Order of two Bloch levels at Z in a tetragonal lattice with space group P4/mbm

A particle in the infinite continuum has H = −∇² + V, with

V = −1.5 C₁ + C₂
C₁ = cos z
C₂ = sin 2x sin y cos z − sin x sin 2y cos z

The coordinates are the phases bᵢ·r of the cell's reciprocal basis, so ∇² = ∂x² + ∂y² + 1.5∂z², with energies in units of ħ²b₁²/2m. Reciprocal vectors G = (h, j, l) have integer entries, and |G|² = h² + j² + 1.5l².

At Bloch vector k = (0, 0, 1/2), sector A is even under (x, y, z) → (−x + π, y + π, z) and (y + π, x + π, z), and odd under (x, y, −z). Sector B is even under (−x + π, y + π, z), (−y + π, −x + π, z) and (x, y, −z). Bound their lowest levels, E_A and E_B, and Δ = E_B − E_A.

Bounds are rounded outwards (lower ones down, upper ones up). Percentages and bounds on Δ come from the printed numbers.

Term by term V ≥ −(1.5×1 + 1×2) = −3.5, and subdividing the cell proves V ≥ v = −3.04.

Sector A has symmetrized waves of kinetic energy 0.375, 2.375, 3.375, …, of which six are needed.

function | kinetic energy t | mean square
f₁ = sin(z/2) | 0.375 | 1/2
f₂ = sin(3z/2) | 3.375 | 1/2
f₃ = sin 2x sin y sin(z/2) − sin x sin 2y sin(z/2) | 5.375 | 1/4
f₄ = sin 2x sin y sin(3z/2) − sin x sin 2y sin(3z/2) | 8.375 | 1/4
f₅ = sin(5z/2) | 9.375 | 1/2
f₆ = sin 2x sin y sin(5z/2) − sin x sin 2y sin(5z/2) | 14.375 | 1/4

C₁f₁ = −(1/2) f₁ + (1/2) f₂
C₂f₁ = −(1/2) f₃ + (1/2) f₄
Vf₁ = 0.75 f₁ − 0.75 f₂ − 0.5 f₃ + 0.5 f₄
C₁f₂ = (1/2) f₁ + (1/2) f₅
C₂f₂ = (1/2) f₃ + (1/2) f₆
Vf₂ = −0.75 f₁ + 0.5 f₃ − 0.75 f₅ + 0.5 f₆

So f₁ has energy θ = 0.375 + 0.75 = 1.125, and squared couplings (after normalization) w₂ = 0.75² = 0.5625, w₃ = 0.5²/2 = 0.125 and w₄ = 0.5²/2 = 0.125. Orthogonal to f₁ and f₂, H ≥ t + v ≥ 2.375 − 3.04 = −0.665. So E = −0.67 is a lower bound if the Schur complement of H − E on f₁ and f₂ is nonnegative. Each other function lowers that by at most the product of its couplings over t + v − E, which leaves 1/2 × [[a, b], [b, c]], with
a = 1.795 − 0.125/3.005 − 0.125/6.005 ≥ 1.732
c = 4.045 − 0.125/3.005 − 0.5625/7.005 − 0.125/12.005 ≥ 3.912
|b| = |−0.75 + 0.125/3.005| ≤ 0.709
As a > 0 and ac ≥ b², E_A ≥ −0.67. From above, f₁ + u f₂ has energy (1.125 − 1.5 u + 3.375 u²)/(1 + u²), and u = 0.3 gives E_A ≤ 0.90.

Sector B starts at t = 0.375, 2.375, 3.375, …, of which six are needed.

function | t | mean square
g₁ = cos(z/2) | 0.375 | 1/2
g₂ = cos(3z/2) | 3.375 | 1/2
g₃ = sin 2x sin y cos(z/2) − sin x sin 2y cos(z/2) | 5.375 | 1/4
g₄ = sin 2x sin y cos(3z/2) − sin x sin 2y cos(3z/2) | 8.375 | 1/4
g₅ = cos(5z/2) | 9.375 | 1/2
g₆ = sin 2x sin y cos(5z/2) − sin x sin 2y cos(5z/2) | 14.375 | 1/4

C₁g₁ = (1/2) g₁ + (1/2) g₂
C₂g₁ = (1/2) g₃ + (1/2) g₄
Vg₁ = −0.75 g₁ − 0.75 g₂ + 0.5 g₃ + 0.5 g₄
C₁g₂ = (1/2) g₁ + (1/2) g₅
C₂g₂ = (1/2) g₃ + (1/2) g₆
Vg₂ = −0.75 g₁ + 0.5 g₃ − 0.75 g₅ + 0.5 g₆

Here θ = 0.375 − 0.75 = −0.375, and w₂ = 0.75² = 0.5625, w₃ = 0.5²/2 = 0.125 and w₄ = 0.5²/2 = 0.125. Keeping g₁ and g₂, with E = −0.666 below 2.375 − 3.04:
a = 0.291 − 0.125/3.001 − 0.125/6.001 ≥ 0.2285
c = 4.041 − 0.125/3.001 − 0.5625/7.001 − 0.125/12.001 ≥ 3.9085
|b| = |−0.75 − 0.125/3.001| ≤ 0.7917
As a > 0 and ac ≥ b², E_B ≥ −0.666. From above, g₁ + u g₂ has energy (−0.375 − 1.5 u + 3.375 u²)/(1 + u²), and u = 0.19 gives E_B ≤ −0.519.

So far −1.566 ≤ Δ ≤ 0.151, which leaves the order open. Now let P project on a sector's n functions of least kinetic energy, listed above or not. Ritz's upper bound ignores the rest. Schur's lower bound keeps the couplings to them, but lowers V to −3.04 among them. Aronszajn's lowers W = V + 3.04 ≥ 0 to WP(PWP)⁻¹PW, and also bounds the second level, which Temple's inequality needs.

sector | n | Ritz (upper) | Schur | Aronszajn | Temple | (upper − best lower)/splitting | time
A | 1 | 1.13 | −0.67 | −0.67 | no bound | 125% | 5 ms
A | 3 | 0.898 | 0.824 | 0.826 | 0.376 | 5.0% | 4 ms
A | 7 | 0.888 | 0.856 | 0.857 | 0.812 | 2.1% | 6 ms
A | 16 | 0.8683 | 0.8664 | 0.8664 | 0.8586 | 0.13% | 5 ms
A | 38 | 0.8668202 | 0.8668156 | 0.8668157 | 0.8667647 | 0.00031% | 8 ms
B | 1 | −0.37 | −0.90 | −0.82 | no bound | 31% | 3 ms
B | 3 | −0.519 | −0.603 | −0.598 | −0.705 | 5.5% | 5 ms
B | 7 | −0.552 | −0.586 | −0.583 | −0.651 | 2.1% | 4 ms
B | 16 | −0.5746 | −0.5758 | −0.5757 | −0.5815 | 0.076% | 4 ms
B | 38 | −0.5755340 | −0.5755396 | −0.5755395 | −0.5756041 | 0.00038% | 8 ms

Hence −1.4423597 ≤ Δ ≤ −1.4423497, and B is lower. Among all the levels at this k (uncertified), E_A is band 6 and E_B is band 1.

First-order perturbation theory gives Δ = −1.5. Second order gives 1.125 − 0.5625/3 − 0.125/5 − 0.125/8 ≈ 0.897 for A, which is provably too high, by about 2.1% of |Δ|. For B it gives −0.375 − 0.5625/3 − 0.125/5 − 0.125/8 ≈ −0.603, which is provably too low, by about 1.9% of |Δ|.

Against E_B ≈ −0.57554, at n = 7 the Ritz value, −0.55290, is 0.02264 too high and the Schur bound, −0.58538, is 0.00984 too low. The omitted part of the state has mean kinetic energy 8.7 and mean potential −0.5 (uncertified), where the bound assumes −3.04. Giving every omitted function the least of their kinetic energies, 8.375, makes the Schur bound −0.58656, which multiplies its error by 1.1. Using the floor −3.5 instead makes the Schur bound −0.58810, which multiplies its error by 1.3.